Three charges in a plane, odd under reflection: a lower bound from the local energy, built term by term

Particles 1, 2 and 3 move in the xy plane with masses 1, 1 and 4 and charges −1, −1 and 2, and their centre of mass is at rest. The distances of 1 and 2 from 3 are a and b, and from each other u. Throughout, ∇² stands for Σ∇ᵢ²/mᵢ and ∇f·∇g for Σ∇ᵢf·∇ᵢg/mᵢ, summed over the moving particles. E is the lowest level with orbital angular momentum 0 whose spatial wave function is odd under y → −y. In units with ħ = 1, in which the Coulomb energy of unit charges at unit distance is 1,
  H = −∇²/2 + V, with V = −2/a − 2/b + 1/u.
A large variational calculation gives E ≈ −1.01339 (computed), and the continuum for this symmetry starts at −32/45 (the symmetry rules out s orbitals). The task is to prove a lower bound without a basis set.

The configurations are |a − b| ≤ u ≤ a + b. The cosines of the triangle's angles at 1, 2 and 3 are c₁ = (a² + u² − b²)/(2au), c₂ = (b² + u² − a²)/(2bu) and c = (a² + b² − u²)/(2ab). The Cartesian coordinates x₁, y₁, x₂, y₂ are measured from 3. The lowest state is unique and has no nodes beyond those that its symmetry forces, so it is χ times a function of a, b and u that is symmetric in a and b, where χ = x₁y₂ − y₁x₂. As ∇²χ = 0, ∇²(χf) = χΔf, where Δf = ∇²f + 2∇χ·∇f/χ. Then
  |∇a|² = 5/4, |∇b|² = 5/4, |∇u|² = 2, ∇a·∇b = c/4, ∇a·∇u = c₁, ∇b·∇u = c₂, Δa = 15/(4a), Δb = 15/(4b), Δu = 6/u.

The local energy of φ = χ exp(−S) is
  W = Hφ/φ = V + ΔS/2 − |∇S|²/2.
For any state ψ of this form, integration by parts gives ⟨ψ|H − W|ψ⟩ = ∫|∇ψ − ψ∇φ/φ|²/2 ≥ 0, so E ≥ inf W (Barta's inequality). Here S must be finite inside the region. It may have cusps, but no kink across a surface, which would add a delta function to W. W is concave in the coefficients of S, so optimizing them is a convex problem with one constraint for each configuration, and only a few constraints are active. Adding a multiple of f to S changes W at the rate Δf/2 − ∇S·∇f. It can raise the best bound by at most its coefficient times the sum of these rates, weighted by the active constraints' Lagrange multipliers. Limits are for ε → 0⁺. Where W diverges, the constraint is that its leading coefficient is not negative, and the rates are those of that coefficient. The rates use the printed coefficients. Multipliers and optimized values are only computed. The multipliers add up to 1, apart from those where W diverges, and negligible ones are left out. “Proved” means that W ≥ the bound, with its denominators cleared, was verified rigorously for all configurations by Bernstein subdivision. Proved bounds are rounded down, and the gaps and their percentages come from the bounds and E as printed.

Start with S = α(a + b) + βu, for which
  W = (15α − 16)/(8a) + (15α − 16)/(8b) + (3β + 1)/u − 5α²/4 − β² − α²c/4 − αβc₁ − αβc₂.
With β = 0 and α = 1.07, E ≥ −1.72 is proved, which leaves a gap of 0.71 to the computed E.
At the optimum, the active constraints are:
  (1) a = 1/ε + 2, b = 2, u = 1/ε (particle 1 far away, in line on the same side of 3): W → −3α²/2 − β² + 15α/16 − 1, multiplier 1
  (2) a = 2 + ε, b = ε, u = 2 (particle 2 at 3, in line on the same side of 3): εW → 15α/8 − 2, multiplier 1.2
Constraint (1) lies on a = 1/ε + b, u = 1/ε, where
  W → (15α − 16)/(8b) − 3α²/2 − β².

Each new term comes from a scan of simple ones, with constants sized from the variational wave function. Every candidate in turn is added, with all the coefficients roughly optimized, and one is picked by how much of the gap it closes, with a penalty for a long Δf. The other candidates shown are sampled afterwards, favouring those that gain, but leaving out any that beat it or nearly tie. Pairs of the candidates shown are tried too, though some may be skipped. A pair is kept only if it looks clearly better than those tried that include the term picked and have no tiny coefficient. The search also tries dropping a term that it added earlier, or changing any constant in it. These tries are reported only when they are adopted.

Round 1. About 100 candidates are tried for a term γf, including these:
  f = a²/(3 + a + b + u) + b²/(3 + a + b + u).
  f = ln(5 + a) + ln(5 + b), Δf = 15/(4a(5 + a)) − 5/(4(5 + a)²) + 15/(4b(5 + b)) − 5/(4(5 + b)²).
  f = b²/(a + u) + a²/(b + u), Δf = 10/(a + u) − 15b²/(4a(a + u)²) − 6b²/(u(a + u)²) − b(c + 4c₂)/(a + u)² + b²(13 + 8c₁)/(2(a + u)³) + 10/(b + u) − 15a²/(4b(b + u)²) − 6a²/(u(b + u)²) − a(c + 4c₁)/(b + u)² + a²(13 + 8c₂)/(2(b + u)³).
  f = u², Δf = 16. It makes ε²W → −4γ² at a = 1/ε + 2, b = 2, u = 1/ε, so γ = 0.
  f = (a − b)²/(1 + u), Δf = 15(a − b)/(2a(1 + u)) − 15(a − b)/(2b(1 + u)) + (5 − c)/(1 + u) − 6(a − b)²/(u(1 + u)²) + 4(a − b)(c₂ − c₁)/(1 + u)² + 4(a − b)²/(1 + u)³.
  f = (a − u)²/(2 + a + u) + (b − u)²/(2 + b + u).
  f = ab/(a + b + u), Δf = 15a/(4b(a + b + u)) + 15b/(4a(a + b + u)) + c/(2(a + b + u)) − a(25 + 2c + 8c₂)/(4(a + b + u)²) − 6ab/(u(a + b + u)²) − b(25 + 2c + 8c₁)/(4(a + b + u)²) + ab(9 + c + 4c₁ + 4c₂)/(a + b + u)³.
The rates are left out, because not all their weighted sums are reliable.
With all the coefficients optimized again:
  f | best γ | bound
  a²/(3 + a + b + u) + b²/(3 + a + b + u) | −0.74 | −1.22
  ln(5 + a) + ln(5 + b) | 5.5 | −1.15
  b²/(a + u) + a²/(b + u) | −0.11 | −1.29
  (a − b)²/(1 + u) | no gain (meaning under about 1% of what is left to gain)
  (a − u)²/(2 + a + u) + (b − u)²/(2 + b + u) | no gain
  ab/(a + b + u) | 0.56 | −1.32
Keep ln(5 + a) + ln(5 + b), so that S = α(a + b) + βu + γ(ln(5 + a) + ln(5 + b)).
With γ = 5, β = 0.09 and α = 0.2, E ≥ −1.154 is proved, which leaves a gap of 0.14.
At the optimum, the active constraint is:
  (1) a = 3.42, b = 1, u = 3.3 (75° apart as seen from 3): multiplier 1

Round 2. About 100 candidates are tried for a term δf, including these:
  f = ab/(10 + a + b)², Δf = 15a/(4b(10 + a + b)²) + 15b/(4a(10 + a + b)²) + c/(2(10 + a + b)²) − a(25 + 2c)/(2(10 + a + b)³) − b(25 + 2c)/(2(10 + a + b)³) + 3ab(5 + c)/(10 + a + b)⁴.
  f = ln(10 + a² + b² + u²), Δf = 3(120 + 10a² + 10b² + 7u²)/(10 + a² + b² + u²)².
  f = u². It makes ε²W → −4δ² at a = 1/ε + 2, b = 2, u = 1/ε, so δ = 0.
  f = au/(5 + a + u)² + bu/(5 + b + u)².
  f = ab/(a + b + u).
  f = 1/(20 + a + b + u), Δf = −15/(4a(20 + a + b + u)²) − 15/(4b(20 + a + b + u)²) − 6/(u(20 + a + b + u)²) + (9 + c + 4c₁ + 4c₂)/(20 + a + b + u)³.
With all the coefficients optimized again:
  f | rate at (1) | best δ | bound
  ab/(10 + a + b)² | 0.0030 | 8.5 | −1.126
  ln(10 + a² + b² + u²) | −0.074 | −0.61 | −1.123
  au/(5 + a + u)² + bu/(5 + b + u)² | −0.0072 | −4.6 | −1.128
  ab/(a + b + u) | 0.11 | 0.59 | −1.092
  1/(20 + a + b + u) | 0.00048 | 120 | −1.116
Keep ab/(a + b + u), so that S = α(a + b) + βu + γ(ln(5 + a) + ln(5 + b)) + δab/(a + b + u).
With δ = 0.6, γ = 2, β = 0.09 and α = 0.48, E ≥ −1.093 is proved, which leaves a gap of 0.080.
At the optimum, the active constraints are:
  (1) a = 1.35, b = 1.35, u = 2.38 (124° apart as seen from 3): multiplier 0.52
  (2) a = 6.04, b = 1.23, u = 5.13 (38° apart as seen from 3): multiplier 0.48

Round 3. About 100 candidates are tried for a term ηf, including these:
  f = (a − u)²/(2 + a + u) + (b − u)²/(2 + b + u).
  f = ln(5 + a² + u²) + ln(5 + b² + u²), Δf = 26/(5 + a² + u²) − 5a²/(5 + a² + u²)² − 8u²/(5 + a² + u²)² − 8auc₁/(5 + a² + u²)² + 26/(5 + b² + u²) − 5b²/(5 + b² + u²)² − 8u²/(5 + b² + u²)² − 8buc₂/(5 + b² + u²)².
  f = a²/(10 + a + b + u) + b²/(10 + a + b + u).
  f = ln(50 + a² + u²) + ln(50 + b² + u²), Δf = 26/(50 + a² + u²) − 5a²/(50 + a² + u²)² − 8u²/(50 + a² + u²)² − 8auc₁/(50 + a² + u²)² + 26/(50 + b² + u²) − 5b²/(50 + b² + u²)² − 8u²/(50 + b² + u²)² − 8buc₂/(50 + b² + u²)².
With all the coefficients optimized again:
  f | rates at (1), (2) | weighted sum | best η | bound
  (a − u)²/(2 + a + u) + (b − u)²/(2 + b + u) | −0.069, 0.69 | 0.30 | 0.040 | −1.081
  ln(5 + a² + u²) + ln(5 + b² + u²) | −0.17, 0.089 | −0.046 | −0.053 | −1.090
  a²/(10 + a + b + u) + b²/(10 + a + b + u) | 0.24, −0.35 | −0.043 | −0.35 | −1.081
  ln(50 + a² + u²) + ln(50 + b² + u²) | 0.048, 0.059 | 0.053 | 0.84 | −1.064
Keep ln(50 + a² + u²) + ln(50 + b² + u²), so that S = α(a + b) + βu + γ(ln(5 + a) + ln(5 + b)) + δab/(a + b + u) + η(ln(50 + a² + u²) + ln(50 + b² + u²)).
With η = 0.8, δ = 0.7, γ = 3.6, β = −0.09 and α = 0.171, E ≥ −1.066 is proved, which leaves a gap of 0.053.
At the optimum, the active constraints are:
  (1) a = 3.72, b = 1.24, u = 3.95 (91° apart as seen from 3): multiplier 0.805
  (2) a = 3.6, b = 1.2, u = 2.4 (in line on the same side of 3): multiplier 0.12
  (3) a = 1.18, b = 1.18, u = 1.78 (98° apart as seen from 3): multiplier 0.07
  (4) a = 0.1, b = 0.1, u = 0.2 (in line on opposite sides of 3): multiplier 0.005
Constraint (4) lies on a = 0.5u, b = 0.5u, where
  W = (240α + 96β + 27δ − 224)/(32u) + 15γ/(2u(5 + 0.5u)) − 5γ/(4(5 + 0.5u)²) + 26η/(50 + 1.25u²) − 53ηu²/(4(50 + 1.25u²)²) − (α + β + δ/8 + γ/(5 + 0.5u) + 5ηu/(50 + 1.25u²))².

Round 4. About 90 candidates are tried for a term ζf, including these:
  f = (a − b)²/(2 + a + b)³, Δf = 15(a − b)/(2a(2 + a + b)³) − 15(a − b)/(2b(2 + a + b)³) + (5 − c)/(2 + a + b)³ − 45(a − b)²/(4a(2 + a + b)⁴) − 45(a − b)²/(4b(2 + a + b)⁴) + 6(5 + c)(a − b)²/(2 + a + b)⁵.
  f = ab/(2 + a + b)², Δf = 15a/(4b(2 + a + b)²) + 15b/(4a(2 + a + b)²) + c/(2(2 + a + b)²) − a(25 + 2c)/(2(2 + a + b)³) − b(25 + 2c)/(2(2 + a + b)³) + 3ab(5 + c)/(2 + a + b)⁴.
  f = ab/(2 + a + b), Δf = 15a/(4b(2 + a + b)) + 15b/(4a(2 + a + b)) + c/(2(2 + a + b)) − a(25 + 2c)/(4(2 + a + b)²) − b(25 + 2c)/(4(2 + a + b)²) + ab(5 + c)/(2 + a + b)³.
  f = ln(20 + a² + u²) + ln(20 + b² + u²), Δf = 26/(20 + a² + u²) − 5a²/(20 + a² + u²)² − 8u²/(20 + a² + u²)² − 8auc₁/(20 + a² + u²)² + 26/(20 + b² + u²) − 5b²/(20 + b² + u²)² − 8u²/(20 + b² + u²)² − 8buc₂/(20 + b² + u²)².
With all the coefficients optimized again:
  f | rates at (1), (2), (3), (4) | weighted sum | best ζ | bound
  (a − b)²/(2 + a + b)³ | 0.0053, 0.0087, 0.031, 0.28 | 0.0089 | 2.0 | −1.052
  ab/(2 + a + b)² | −0.011, −0.021, −0.015, 0.58 | −0.0095 | −3.0 | −1.049
  ab/(2 + a + b) | −0.035, −0.13, 0.075, 1.4 | −0.032 | −0.21 | −1.061
  ln(20 + a² + u²) + ln(20 + b² + u²) | −0.143, 0.500, 0.390, 1.21 | −0.022 | −0.084 | −1.063
Keep ab/(2 + a + b)², so that S = α(a + b) + βu + γ(ln(5 + a) + ln(5 + b)) + δab/(a + b + u) + η(ln(50 + a² + u²) + ln(50 + b² + u²)) + ζab/(2 + a + b)².
With ζ = −3, η = 0.6, δ = 1.02, γ = 4.3, β = −0.03 and α = 0.081, E ≥ −1.05 is proved, which leaves a gap of 0.037.
At the optimum, the active constraints are:
  (1) a = 3.45, b = 1.18, u = 3.83 (100° apart as seen from 3): multiplier 0.77
  (2) a = 4, b = 1.7, u = 2.3 (in line on the same side of 3): multiplier 0.19
  (3) a = 0.5, b = 0.5, u = 1 (in line on opposite sides of 3): multiplier 0.02
  (4) a = 1.8, b = 0.3, u = 2.1 (in line on opposite sides of 3): multiplier 0.02

Round 5. About 80 candidates are tried for a term κf, including these:
  f = ln(1 + a) + ln(1 + b), Δf = 15/(4a(1 + a)) − 5/(4(1 + a)²) + 15/(4b(1 + b)) − 5/(4(1 + b)²).
  f = (a − b)²/(10 + a + b)², Δf = 15(a − b)/(2a(10 + a + b)²) − 15(a − b)/(2b(10 + a + b)²) + (5 − c)/(10 + a + b)² − 15(a − b)²/(2a(10 + a + b)³) − 15(a − b)²/(2b(10 + a + b)³) + 3(5 + c)(a − b)²/(10 + a + b)⁴.
  f = ln(10 + a² + b²), Δf = (200 + 14a² + 14b² + u²)/(10 + a² + b²)².
  f = b/(20 + a + u) + a/(20 + b + u).
With all the coefficients optimized again:
  f | rates at (1), (2), (3), (4) | weighted sum | best κ | bound
  ln(1 + a) + ln(1 + b) | −0.0875, −0.407, 3.23, 3.60 | −0.0081 | no gain
  (a − b)²/(10 + a + b)² | −0.0022, 0.0078, 0.025, −0.092 | −0.0016 | −1.2 | −1.048
  ln(10 + a² + b²) | −0.027, −0.21, 0.77, 0.45 | −0.036 | −0.43 | −1.037
  b/(20 + a + u) + a/(20 + b + u) | −0.00093, −0.056, 0.25, 0.21 | −0.0022 | −2.9 | −1.046
Keep ln(10 + a² + b²), so that S = α(a + b) + βu + γ(ln(5 + a) + ln(5 + b)) + δab/(a + b + u) + η(ln(50 + a² + u²) + ln(50 + b² + u²)) + ζab/(2 + a + b)² + κ ln(10 + a² + b²).
With κ = −0.44, ζ = −3, η = 0.9, δ = 0.79, γ = 4.16, β = −0.104 and α = 0.215, E ≥ −1.039 is proved, which leaves a gap of 0.026.

In all, S = 0.215(a + b) − 0.104u + 4.16(ln(5 + a) + ln(5 + b)) + 0.79ab/(a + b + u) + 0.9(ln(50 + a² + u²) + ln(50 + b² + u²)) − 3ab/(2 + a + b)² − 0.44 ln(10 + a² + b²)
gives E ≥ −1.039. The gap is 3.6% of the first one, and 8.5% of the binding energy. Optimized, all the terms give −1.037, and leaving out one that was added earlier would give:
  without ln(5 + a) + ln(5 + b): −1.32
  without ab/(a + b + u): −1.089
  without ln(50 + a² + u²) + ln(50 + b² + u²): −1.068
  without ab/(2 + a + b)²: −1.061